Building the Kantorovich potential of five electrons on 12 sites of a diamond lattice

A finite lattice model has five electrons, at most one per site. With coordinates in units of 1/√3, the sites are A (0,2,0), B (4,2,0), C (1,1,1), D (5,1,1), E (3,3,1), F (2,2,2), G (4,4,2), H (3,1,3), J (1,3,3), K (5,3,3), L (2,0,4), M (2,4,4). The Coulomb pair energy 120/r is rounded to w = 120, 73, 63, 52, 48, 42, 40, 35 at squared distances r² = 1, 8/3, 11/3, 16/3, 19/3, 8, 9, 35/3. The mean occupations are ρ = A 0.2, B 0.9, C 0.3, D 0.9, E 0.9, F 0.4, G 0.4, H 0.3, J 0.2, K 0.3, L 0.1, M 0.1. A plan is a mixture of configurations (lists of occupied sites) with these means, and V is the least mean repulsion of any plan. No quantum state with these occupations has less.

The pair energies are
   B   C   D   E   F   G   H   J   K   L   M
A 52 120  40  63  73  42  48  63  35  42  42
B     63 120 120  73  73  63  48  63  42  42
C         52  73 120  48  73  73  42  63  48
D             73  63  63  73  42  73  48  40
E                120 120  73  73  73  48  63
F                     73 120 120  63  73  73
G                         63  63 120  42  73
H                             73  73 120  63
J                                 52  63 120
K                                     48  63
L                                         52

Given any potential u on the sites, call a configuration's repulsion minus its sum of u its net energy. If c is the lowest of the 792 net energies, averaging gives V ≥ c + Σ u_i ρ_i. Start from the Fermi–Amaldi potential, 4/5 of Σ_{j≠i} w_ij ρ_j, rounded: u = A 214, B 288, C 256, D 247, E 299, F 323, G 289, H 278, J 248, K 259, L 213, M 223. The lowest is ABFGL, with c = 585 − 214 − 288 − 323 − 289 − 213 = −742, so V ≥ −742 + 1369.3 = 627.3.

If every lowest configuration has at most k electrons in a set S, but ρ(S) > k, raising u on S by δ gains δ(ρ(S) − k), until a fuller configuration ties. Each step scans many sets for an S with a large gain. It lists the configurations that are lowest, then one that ties with them soonest and its present net energy.
1. S = BDE has ρ = 2.7 but gets 1 from ABFGL. BDFGL has 2 there, at 670 − 288 − 247 − 323 − 289 − 213 = −690, so δ = 52. Now u = (214, 340, 256, 299, 351, 323, 289, 278, 248, 259, 213, 223), c = −794, V ≥ 715.7.
2. S = BDEGK has ρ = 3.4 but gets at most 3 from ABFGL, BDFGL. BDEJK has 4 there, at 737 − 340 − 299 − 351 − 248 − 259 = −760, so δ = 34. Now u = (214, 374, 256, 333, 385, 323, 323, 278, 248, 293, 213, 223), c = −896, V ≥ 729.3.
3. S = BDEFH has ρ = 3.4 but gets 3 from BDEJK, BDFGL. BDEFK has 4 there, at 841 − 374 − 333 − 385 − 323 − 293 = −867, so δ = 29. Now u = (214, 403, 256, 362, 414, 352, 323, 307, 248, 293, 213, 223), c = −983, V ≥ 740.9.
4. S = CEFGJ has ρ = 2.2 but gets 2 from BDEFK, BDEJK, BDFGL. BDEFG has 3 there, at 898 − 403 − 362 − 414 − 352 − 323 = −956, so δ = 27. Now u = (214, 403, 283, 362, 441, 379, 350, 307, 275, 293, 213, 223), c = −1037, V ≥ 746.3.
5. S = AELM has ρ = 1.3 but gets 1 from BDEFG, BDEFK, BDEJK, BDFGL. DEFGL has 2 there, at 723 − 362 − 441 − 379 − 350 − 213 = −1022, so δ = 15. Now u = (229, 403, 283, 362, 456, 379, 350, 307, 275, 293, 228, 238), c = −1052, V ≥ 750.8.
6. S = ABEH has ρ = 2.3 but gets at most 2 from BDEFG, BDEFK, BDEJK, BDFGL, DEFGL. ADEGH has 3 there, at 658 − 229 − 362 − 456 − 350 − 307 = −1046, so δ = 6. Now u = (235, 409, 283, 362, 462, 379, 350, 313, 275, 293, 228, 238), c = −1064, V ≥ 752.6.
7. S = ABCEFGHJKLM has ρ = 4.1 but gets 4 from ADEGH, BDEFG, BDEFK, BDEJK. ABEGH has 5 there, at 717 − 235 − 409 − 462 − 350 − 313 = −1052, so δ = 12. Now u = (247, 421, 295, 362, 474, 391, 362, 325, 287, 305, 240, 250), c = −1112, V ≥ 753.8.
8. S = C has ρ = 0.3 but gets none from ABEGH, ADEGH, BDEFG, BDEFK, BDEJK. BCDEG has 1 there, at 805 − 421 − 295 − 362 − 474 − 362 = −1109, so δ = 3. Now u = (247, 421, 298, 362, 474, 391, 362, 325, 287, 305, 240, 250), c = −1112, V ≥ 754.7.
9. S = CFHJLM has ρ = 1.4 but gets 1 from ABEGH, ADEGH, BCDEG, BDEFG, BDEFK, BDEJK. BCDEM has 2 there, at 694 − 421 − 298 − 362 − 474 − 250 = −1111, so δ = 1. Now u = (247, 421, 299, 362, 474, 392, 362, 326, 288, 305, 241, 251), c = −1113, V ≥ 755.1.
10. S = ACEFJL has ρ = 2.1 but gets 2 from ABEGH, ADEGH, BCDEG, BCDEM, BCEGH, BDEFG, BDEFK, BDEFM, BDEHJ, BDEJK. BDEFL has 3 there, at 780 − 421 − 362 − 474 − 392 − 241 = −1110, so δ = 3. Now u = (250, 421, 302, 362, 477, 395, 362, 326, 291, 305, 244, 251), c = −1119, V ≥ 755.4.
11. S = ACFJ has ρ = 1.1 but gets 1 from ABEGH, ADEGH, BCDEG, BCDEM, BCEGH, BDEFG, BDEFK, BDEFL, BDEFM, BDEHJ, BDEJK, BEFKL. ABDFG has 2 there, at 672 − 250 − 421 − 362 − 395 − 362 = −1118, so δ = 1. Now u = (251, 421, 303, 362, 477, 396, 362, 326, 292, 305, 244, 251), c = −1120, V ≥ 755.5.

The lowest configurations can now be mixed into ρ, and such a plan attains the bound:
probability | configuration | repulsion | sum of u
0.2 | BCDEG | 63 + 120 + 120 + 73 + 52 + 73 + 48 + 73 + 63 + 120 = 805 | 1925
0.2 | BDEFK | 120 + 120 + 73 + 63 + 73 + 63 + 73 + 120 + 73 + 63 = 841 | 1961
0.2 | BDEHJ | 120 + 120 + 63 + 48 + 73 + 73 + 42 + 73 + 73 + 73 = 758 | 1878
0.1 | ABDFG | 52 + 40 + 73 + 42 + 120 + 73 + 73 + 63 + 63 + 73 = 672 | 1792
0.1 | ADEGH | 40 + 63 + 42 + 48 + 73 + 63 + 73 + 120 + 73 + 63 = 658 | 1778
0.1 | BCDEM | 63 + 120 + 120 + 42 + 52 + 73 + 48 + 73 + 40 + 63 = 694 | 1814
0.1 | BEFKL | 120 + 73 + 63 + 42 + 120 + 73 + 48 + 63 + 73 + 48 = 723 | 1843
Hence V = 0.2·805 + 0.2·841 + 0.2·758 + 0.1·672 + 0.1·658 + 0.1·694 + 0.1·723 = 755.5, which is 100.23 below the mean field, Σ_{i<j} w_ij ρ_i ρ_j = 855.73. Relative to that 100.23, the gap was 128% initially, 15% after step 3, 2.9% after step 6, 0.40% after step 9 and 0.10% after step 10.